A correlation in the lattice gas on the bow-tie lattice with two types of bond

The infinite bow-tie lattice has sites A and B in each cell (x,y). With a bare letter meaning cell 0, the bonds of type 1 are the translates of A–A(1,0), A–B and A–B(−1,0); those of type 2 are the translates of A–B(0,−1) and A–B(−1,−1). Each site holds n = 0 or 1 particles. The Boltzmann weight has a factor (3/5)^(nᵢnⱼ) for each bond of type 1, 3^(nᵢnⱼ) for each bond of type 2 and 4^nᵢ for each site. Bound ⟨nᵢnⱼ⟩ on sites A and B, averaged over the lattice's symmetries, in any periodic Gibbs state.

Bounds are rounded outwards (lower ones down, upper ones up), and the gaps between them come from the printed numbers.

Averaging over lattice symmetries keeps a state Gibbs. In a Gibbs state any finite set of free sites has Boltzmann probabilities given its boundary (the Dobrushin–Lanford–Ruelle equations), but the boundary's distribution is unknown. So any quantity's average lies between its least and greatest conditional mean, and terms that average to zero by symmetry may be added to it first. The tables give these conditional means, with one boundary state for each distinct row of means, and in each ⟨X⟩ is the wanted average.

Let site 0 = A be free, with the boundary 1 = A(1,0), 2 = A(−1,0), 3 = B, 4 = B(−1,0), 5 = B(0,−1), 6 = B(−1,−1). Take X = (n₀n₃ + n₀n₄)/2 and Y = (n₁n₃ + n₂n₄)/2. By symmetry ⟨X⟩ = ⟨Y⟩.
boundary | odds 0:1 | X | Y | X − (X − Y) | X − (1/8)(X − Y)
000000 | 1:4 | 0 | 0 | 0 | 0
000100 | 5:12 | 6/17 | 0 | 0 | 0.309
000101 | 5:36 | 18/41 | 0 | 0 | 0.384
000111 | 5:108 | 54/113 | 0 | 0 | 0.418
001100 | 25:36 | 36/61 | 0 | 0 | 0.516
001101 | 25:108 | 108/133 | 0 | 0 | 0.711
001111 | 25:324 | 324/349 | 0 | 0 | 0.812
010100 | 25:36 | 18/61 | 1/2 | 0.500 | 0.321
010101 | 25:108 | 54/133 | 1/2 | 0.500 | 0.418
010111 | 25:324 | 162/349 | 1/2 | 0.500 | 0.469
011000 | 25:36 | 18/61 | 0 | 0 | 0.258
011001 | 25:108 | 54/133 | 0 | 0 | 0.355
011011 | 25:324 | 162/349 | 0 | 0 | 0.406
011100 | 125:108 | 108/233 | 1/2 | 0.500 | 0.468
011101 | 125:324 | 324/449 | 1/2 | 0.500 | 0.694
011111 | 125:972 | 0.886 | 1/2 | 0.500 | 0.838
110100 | 125:108 | 54/233 | 1/2 | 0.500 | 0.265
110101 | 125:324 | 162/449 | 1/2 | 0.500 | 0.378
110111 | 125:972 | 0.443 | 1/2 | 0.500 | 0.450
111100 | 625:324 | 324/949 | 1 | 1.000 | 0.424
111101 | 625:972 | 0.609 | 1 | 1.000 | 0.658
111111 | 625:2916 | 0.8235 | 1 | 1.000 | 0.8456
X − (X − Y) is least at 000000, 000100 and eight other rows, so ⟨X⟩ ≥ 0. X − (1/8)(X − Y) is greatest at 111111, so ⟨X⟩ ≤ 0.8456.

Using every such identity gives a linear program for the boundary states' probabilities. Each row below adds one set of free sites, which replaces any that it contains. Gaps are relative to |⟨nᵢnⱼ⟩|, which is 0.729 at the last row's midpoint.
region added | unknowns | ⟨nᵢnⱼ⟩ ≥ | ⟨nᵢnⱼ⟩ ≤ | gap | time
each single site | 46 | 0.714 | 0.763 | 6.7% | 0.01 s
B(−1,0), A | 128 | 0.725 | 0.737 | 1.6% | 0.02 s
B(−1,−1), A | 256 | 0.7270 | 0.7308 | 0.52% | 0.08 s
A, A(1,0) | 400 | 0.7271 | 0.7308 | 0.51% | 0.2 s
B(−1,0), A, B | 344 | 0.7271 | 0.7307 | 0.49% | 0.1 s
B(−1,−1), B(0,−1), A | 288 | 0.7272 | 0.7307 | 0.48% | 0.06 s
B(−1,0), A, B, A(0,1) | 280 | 0.7273 | 0.7302 | 0.40% | 0.05 s
B(−1,−1), B(0,−1), B(−1,0), A, B | 424 | 0.7273 | 0.7301 | 0.38% | 0.2 s
B(−1,0), A, B, B(−1,1), A(0,1), B(0,1) | 416 | 0.7285 | 0.7300 | 0.21% | 0.1 s
B(−1,0), A, B, B(−1,1), A(0,1), B(0,1), A(0,2) | 672 | 0.7287 | 0.7299 | 0.16% | 0.7 s

In row 8, the range is [0.4935, 0.8696] from one region and its own symmetries alone, [0.7220, 0.7358] with identities between single sites and [0.7273, 0.7302] with those between pairs. The largest shifts, in total variation, that each neighbour alone can cause in a site's distribution sum to as much as 4×0.127 + 2×0.267 ≈ 1.04, so Dobrushin's criterion does not apply. With the weight (3/5)^(nᵢnⱼ) changed to w^(nᵢnⱼ), row 8 gives [0.2540, 0.2753] at w = 1/4, [0.4510, 0.4650] at w = 2/5, [0.8543, 0.8546] at w = 3/4 and [0.8949, 0.8951] at w = 5/6.